A sum of squares for two coupled anharmonic coordinates

(a) A particle in two dimensions has H = −∇² + V with V = x⁴/2 + 4y⁴ + xy (ħ²/2m = 1). E₀ is its lowest energy. Enclose E₀ between a sum of squares and a Gaussian.
(b) As in (a), with V = x⁴/2 + 4y⁴ + 2xy.

Bounds are rounded outwards (lower ones down, upper ones up). Gaps and percentages come from the rounded numbers as printed.

(a) For any real vector field W, H = ΣAᵢ†Aᵢ + U with Aᵢ = ∂ᵢ + Wᵢ and U = V + div W − |W|². So E₀ ≥ min U.

W = (x, y) has div W = 2 and |W|² = x² + y², so
  U = x⁴/2 + 4y⁴ − x² + xy − y² + 2
    = (1/2)(x² − y² − 1)² + (7/2)(y² − 2/7)² + (xy + 1/2)² + 27/28
and E₀ ≥ 27/28 > 0.96.

W = (x/2, 3y/2) has div W = 2 and |W|² = x²/4 + 9y²/4, so
  U = x⁴/2 + 4y⁴ − x²/4 + xy − 9y²/4 + 2
    = (1/2)(x² − y² − 1/4)² + (7/2)(y² − 5/14)² + (xy + 1/2)² + 285/224
and E₀ ≥ 285/224 > 1.27.

W = (4x/5 + y/5, x/5 + 9y/5) has div W = 13/5 and |W|² = 17x²/25 + 26xy/25 + 82y²/25, so
  U = x⁴/2 + 4y⁴ − 17x²/25 − xy/25 − 82y²/25 + 13/5
    = (1/2)(x² − y²/5 − 17/25)² + (199/50)(y² − 427/995)² + (1/5)(xy − 1/10)² + 32513/19900
and E₀ ≥ 32513/19900 > 1.63.

Upper bound. Let ψ² be Gaussian with covariance C = [[α, κ], [κ, β]] and mean 0, so that its kinetic energy is tr C⁻¹/4. Here ⟨V⟩ = 3α²/2 + 12β² + κ. With α = 2/5, β = 1/5 and κ = 0, E₀ ≤ (5/8 + 5/4) + (6/25 + 12/25) = 519/200 < 2.60.

So 1.63 ≤ E₀ ≤ 2.60, a gap of 37% of the zero-point energy (2.60). Numerically (uncertified) E₀ ≈ 2.509. On the same scale the lower bounds 0.96, 1.27 and 1.63 miss it by 60%, 48% and 34%, and the upper by 3.5%.

(b) W = (x/2, y/2) has div W = 1 and |W|² = x²/4 + y²/4, so
  U = x⁴/2 + 4y⁴ − x²/4 + 2xy − y²/4 + 1
    = (1/2)(x² − y²/2 − 3/4)² + (31/8)(y² − 17/62)² + (1/2)(xy + 1/2)² + (1/2)(x + 3y/2)² + 3y²/8 + 75/248
and E₀ ≥ 75/248 > 0.30.

W = (x/2, 3y/2) has div W = 2 and |W|² = x²/4 + 9y²/4, so
  U = x⁴/2 + 4y⁴ − x²/4 + 2xy − 9y²/4 + 2
    = (1/2)(x² − y² − 1/2)² + (7/2)(y² − 13/28)² + (xy + 3/4)² + (1/4)(x + y)² + y²/4 + 125/224
and E₀ ≥ 125/224 > 0.55.

W = (4x/5 + 2y/5, 2x/5 + 8y/5) has div W = 12/5 and |W|² = 4x²/5 + 48xy/25 + 68y²/25, so
  U = x⁴/2 + 4y⁴ − 4x²/5 + 2xy/25 − 68y²/25 + 12/5
    = (1/2)(x² − y²/3 − 4/5)² + (71/18)(y² − 672/1775)² + (1/3)(xy + 3/25)² + 66999/44375
and E₀ ≥ 66999/44375 > 1.50.

Upper bound. Here ⟨V⟩ = 3α²/2 + 12β² + 2κ. With α = 1/2, β = 1/4 and κ = −1/10, E₀ ≤ (25/46 + 25/23) + (3/8 + 3/4 − 1/5) = 2351/920 < 2.56.

So 1.50 ≤ E₀ ≤ 2.56, a gap of 38% of the zero-point energy (2.81). Numerically (uncertified) E₀ ≈ 2.459. On the same scale the lower bounds 0.30, 0.55 and 1.50 miss it by 77%, 68% and 34%, and the upper by 3.6%.